The equation of state of the site-dependent Hubbard model on a chain with four-rings, pentagons and four sites per cell

Spin-½ electrons move on an infinite one-dimensional lattice with sites A, B, C and D in each cell. Each cell's bonds, with the far end's cell offset in brackets, are of five types:
  α: A–C
  β: A–D
  γ: B–D
  δ: A–A(1)
  ζ: B–D(1), D–B(1)
Coordination numbers are 4 for A and D, 3 for B, and 1 for C.

  H = −Σ_bonds t T_ij + Σ_sites U d_i,

with T_ij = Σ_σ (c†_iσ c_jσ + h.c.), n_i = n_i↑ + n_i↓ and d_i = n_i↑ n_i↓. Here t = 1; U = 0 on A; U = 2 on B, C and D. Let e(n) be the ground-state energy per site at n electrons per site. What do bounds on it prove about the chemical potential, the charge gap at n = 5/4 and phase separation?

Bounds are rounded outwards (lower ones down, upper ones up), and the lines' intercepts down. Percentages come from the printed numbers.

Lower bounds come from Anderson's argument. In a symmetry-averaged state equivalent terms have equal means, so one cell of H − μ Σ n_i has the same mean as any cluster operator h with the same total coefficient for each type of term. That mean is at least the lowest level of h over all particle numbers, or the sum of these if several clusters share h. The coefficients are optimized on the sites A0 C0 D0 A1 (I) and D0 B1 D1 D2 (II), and then on A0 D0 A1 B1 C1 D1 A2 D2, there with T_ij and S_i·S_j allowed on further pairs (S_i the spin at i), in 5 s a point. Sites are named by position, so B1 is site B of cell 1. Upper bounds are from matrix-product states of bond dimension up to 56. The gap between the two is given relative to the energy that the upper bound gains over uncorrelated sites, filled at random so as to minimize just the on-site terms.

At n = 5/4, with sites numbered from 1 as listed, the coefficients on four sites, at μ = 1.67, round to
  h on I = −T_12 − T_13 − T_14 + 2 d_2 + 0.85 d_3 − 1.56 n_1 − 0.11 n_4 − 1.67 n_2 − 0.72 n_3.
  h on II = −T_23 − 2(T_12 + T_24)/2 + 2 d_2 + 0.77(d_1 + d_4)/2 + 0.38 d_3 − 1.67 n_2 − 0.63(n_1 + n_4)/2 − 0.32 n_3.
With 0, 1, 2, … electrons the lowest levels are about 0.00, −3.05, −6.00, −7.10, −7.49, −7.572, −7.571, −6.49, −5.27 on I; 0.00, −2.85, −4.98, −5.24, −5.502, −5.513, −5.510, −4.03, −2.09 on II. The proved minima give e ≥ [−7.5717 − 5.5133 + 1.67 × 5]/4 ≥ −1.184. A separate certificate, not shown, has less rounded coefficients, and its own minima over all particle numbers give −1.183.

The table's other lower bounds, including all those on 8 sites, come from separate certificates that are not shown. Unless stated otherwise, what follows uses the better lower bound in each row. Each certificate holds at every density, as a line of slope μ below e(n).
n | lower bound, 4 sites | lower bound, 8 sites | upper bound | uncorrelated sites | gap | the better bound's line
1/8 | −0.433 | −0.430 | −0.402 | 0 | 7.0% | −0.017 − 3.308n
1/4 | −0.850 | −0.802 | −0.672 | 0 | 19% | −0.316 − 1.946n
1/2 | −1.547 | −1.258 | −1.025 | 0 | 23% | −0.59 − 1.337n
3/4 | −1.596 | −1.454 | −1.181 | 0 | 23% | −1.263 − 0.255n
1 | −1.509 | −1.366 | −1.086 | 0 | 26% | −2.078 + 0.712n
5/4 | −1.183 | −1.060 | −0.789 | 0 | 34% | −2.958 + 1.518n
3/2 | −0.712 | −0.514 | −0.299 | 0.500 | 27% | −4.686 + 2.781n
13/8 | −0.274 | −0.140 | 0.051 | 0.750 | 27% | −5.327 + 3.192n
7/4 | 0.248 | 0.282 | 0.442 | 1.000 | 29% | −7.369 + 4.372n
Exactly, e(0) = 0 and e(2) = 1.5.

Since e is convex, its slopes on either side of n lie between those of any chords to a lower and a higher density. The best chords give:
  n = 1/8: μ ≥ (−0.430 − 0)/0.125 ≥ −3.44 and μ ≤ (−0.672 + 0.430)/0.125 ≤ −1.93
  n = 1/4: μ ≥ (−0.802 + 0.402)/0.125 ≥ −3.20 and μ ≤ (−1.025 + 0.802)/0.25 ≤ −0.89
  n = 1/2: μ ≥ (−1.258 + 0.402)/0.375 ≥ −2.29 and μ ≤ (−1.181 + 1.258)/0.25 ≤ 0.31
  n = 3/4: μ ≥ (−1.454 + 0.672)/0.5 ≥ −1.57 and μ ≤ (−0.789 + 1.454)/0.5 ≤ 1.33
  n = 1: μ ≥ (−1.366 + 1.025)/0.5 ≥ −0.69 and μ ≤ (−0.299 + 1.366)/0.5 ≤ 2.14
  n = 5/4: μ ≥ (−1.060 + 1.181)/0.5 ≥ 0.24 and μ ≤ (0.051 + 1.060)/0.375 ≤ 2.97
  n = 3/2: μ ≥ (−0.514 + 1.086)/0.5 ≥ 1.14 and μ ≤ (0.442 + 0.514)/0.25 ≤ 3.83
  n = 13/8: μ ≥ (−0.140 + 0.789)/0.375 ≥ 1.73 and μ ≤ (1.5 + 0.140)/0.375 ≤ 4.38
  n = 7/4: μ ≥ (0.282 + 0.299)/0.25 ≥ 2.32 and μ ≤ (1.5 − 0.282)/0.25 ≤ 4.88
The charge gap at n = 5/4, the jump of the slope, is at most 2.97 − 0.24 = 2.73. Chords cannot show that it is positive.

If two densities coexist, e is linear between them. That rules out these pairs, and any that enclose them:
  0 and 1/4: mixed with weights 1/2 and 1/2, they have energy at least −0.401, but e(1/8) ≤ −0.402;
  1/8 and 3/4: mixed with weights 4/5 and 1/5, they have energy at least −0.635, but e(1/4) ≤ −0.672;
  1/4 and 1: mixed with weights 2/3 and 1/3, they have energy at least −0.990, but e(1/2) ≤ −1.025;
  1/2 and 3/2: mixed with weights 1/2 and 1/2, they have energy at least −0.886, but e(1) ≤ −1.086;
  3/4 and 13/8: mixed with weights 3/7 and 4/7, they have energy at least −0.704, but e(5/4) ≤ −0.789;
  1 and 7/4: mixed with weights 1/3 and 2/3, they have energy at least −0.268, but e(3/2) ≤ −0.299;
  3/2 and 2: mixed with weights 1/2 and 1/2, they have energy at least 0.493, but e(7/4) ≤ 0.442.

At a given μ the density minimizes e − μn. A line a + sn and a trial value Φ of e − μn then require a + (s − μ)n ≤ Φ.
  At μ = −2 the state with n = 1/4 reaches −0.172, so n ≥ (−0.172 + 0.017)/(−3.308 + 2) ≥ 0.11 and n ≤ (−0.172 + 1.263)/(−0.255 + 2) ≤ 0.63.
  At μ = 0 the state with n = 3/4 reaches −1.181, so n ≥ (−1.181 + 0.316)/(−1.946) ≥ 0.44 and n ≤ (−1.181 + 2.958)/1.518 ≤ 1.18.
  At μ = 1.5 the state with n = 5/4 reaches −2.664, so n ≥ (−2.664 + 1.263)/(−0.255 − 1.5) ≥ 0.79 and n ≤ (−2.664 + 5.327)/(3.192 − 1.5) ≤ 1.58.
  At μ = 3 the state with n = 13/8 reaches −4.824, so n ≥ (−4.824 + 2.958)/(1.518 − 3) ≥ 1.25 and n ≤ (−4.824 + 7.369)/(4.372 − 3) ≤ 1.86.